Spin-polarized electrons in the n = 3 Landau level at ν = 2/7 with Rytova–Keldysh repulsion: bounds in the thermodynamic limit

Spin-polarized electrons are restricted to the n = 3 Landau level of the infinite plane, at filling ν = 2/7. In units of the magnetic length ℓ and e²/ℓ, the potential's Fourier transform is 2πf(q)/q with f = 1/(1 + 2 q), the level's form factor is F(q) exp(−q²/4) with F = 1 − (3/2) q² + (3/8) q⁴ − (1/48) q⁶, and a uniform background cancels the q = 0 term. Bound e, the least energy per particle of a translation-invariant state.

Bounds are rounded outwards (lower ones down, upper ones up). Gaps come from the printed numbers.

A full level has the exchange energy −X, with X = ½∫ f F² exp(−q²/2) dq ≈ 0.17385 (rounded up), and uniform Hartree–Fock has e₀ = −νX ≈ −0.0497. Fourier components b_G of the local filling add Σ b_G² U(G)/(2ν), where U is the direct minus the exchange potential. These periodic states (the crystals are triangular), averaged over translations, bound e from above. Each shows its first shells with |b_G| > 0.002, with U at the unrounded G, and r collects the other shells and the rounding.
Stripes of wave number 0.85, G ≈ 0.85, 1.70, 2.55: e₀ + (7/4)·[2·0.249²·(−0.305) + 2·0.155²·(−0.266) + 2·0.046²·(−0.254) + r] ≤ −0.146, with r ≈ −0.0038.
Electron crystal, G ≈ 1.44, 2.49, 2.88: e₀ + (7/4)·[6·0.170²·(−0.261) + 6·0.060²·(−0.256) + 6·0.036²·(−0.246) + r] ≤ −0.142, with r ≈ −0.0003.
Two-electron bubbles, G ≈ 1.02, 1.76, 2.04: e₀ + (7/4)·[6·0.163²·(−0.296) + 6·0.029²·(−0.268) + 6·0.004²·(−0.270) + r] ≤ −0.1515, with r ≈ −0.00961.
Three-electron bubbles, G ≈ 0.83, 1.44, 1.66: e₀ + (7/4)·[6·0.162²·(−0.303) + 6·0.024²·(−0.261) + 6·0.009²·(−0.265) + r] ≤ −0.1532, with r ≈ −0.01044.

The pair projector on relative angular momentum m has the Fourier transform 4π L_m(q²) exp(−q²/2), with Laguerre's L_m. A positive-definite interaction costs at least its Hartree energy less its self-energy, which for that projector is ν − (−1)^m per particle. Pairs with even m don't occur, so their energies can be changed freely, and the others can be lowered. So add any pair energies w_m with w_m ≤ 0 for odd m and P(q) = f F² + 2q Σ w_m L_m(q²) ≥ 0 for q ≥ 0. Then e ≥ −X − (5/7) Σ_even w_m + (9/7) Σ_odd w_m.
With w₀, …, w₈ = −0.0069, 0, −0.004, −0.0005, −0.0028, −0.002, −0.0051, −0.0015, 0.0001, Σ w_m L_m(x) = −0.0227 + 0.071 x − 0.1475 x²/2! + 0.1806 x³/3! − 0.1348 x⁴/4! + 0.0585 x⁵/5! − 0.0128 x⁶/6! + 0.0007 x⁷/7! + 0.0001 x⁸/8!, at x = q². An exact root count shows P ≥ 0, with local minima of 0.00028 at q ≈ 0.91, 0.0020 at q ≈ 2.17 and 0.047 at q ≈ 3.22. So e ≥ −0.17385 + (−5/7)·(−0.0187) + (9/7)·(−0.004) ≥ −0.1657.

The table gives the best such bound, with w_m to six places, as more m are used, so its rows are separate certificates that can beat the more coarsely rounded working above. It also describes the dual optimum (uncertified): the rings where P = 0, which carry all its structure factor, and its pairs per particle in each channel, which would be 4/7 without correlations.
m ≤ | e ≥ | gap | first rings, q | pairs, m = 1, 3, … | time
0 | −0.1739 | 20% | – | – | 30 ms
2 | −0.1739 | 20% | – | – | 90 ms
4 | −0.1739 | 20% | – | – | 90 ms
6 | −0.1739 | 20% | – | – | 90 ms
8 | −0.1650 | 11% | 0.91, 2.17, 3.25 | 0.85, 0, 0, 0 | 0.3 s
12 | −0.1638 | 10% | 0.93, 2.08, 3.05 | 0.79, 0, 0, 0 | 0.3 s
20 | −0.1638 | 10% | 0.93, 2.08, 3.04 | 0.79, 0, 0, 0 | 0.7 s
32 | −0.1638 | 10% | 0.93, 2.08, 3.04 | 0.79, 0, 0, 0 | 1 s
So −0.1638 ≤ e ≤ −0.1532, with the lower bound from the row m ≤ 12, whose own certificate isn't printed. Gaps are shares of e₀ − (−0.1532) = 0.1035, and include the trial state's error.

Other fillings, with m ≤ 20:
ν | e ≥ | e ≤ | best state tried
1/6 | −0.1566 | −0.1451 | electron crystal
1/4 | −0.1618 | −0.1522 | two-electron bubbles
1/3 | −0.1654 | −0.1553 | three-electron bubbles
2/5 | −0.1670 | −0.1554 | three-electron bubbles
1/2 | −0.1689 | −0.1575 | stripes of wave number 0.85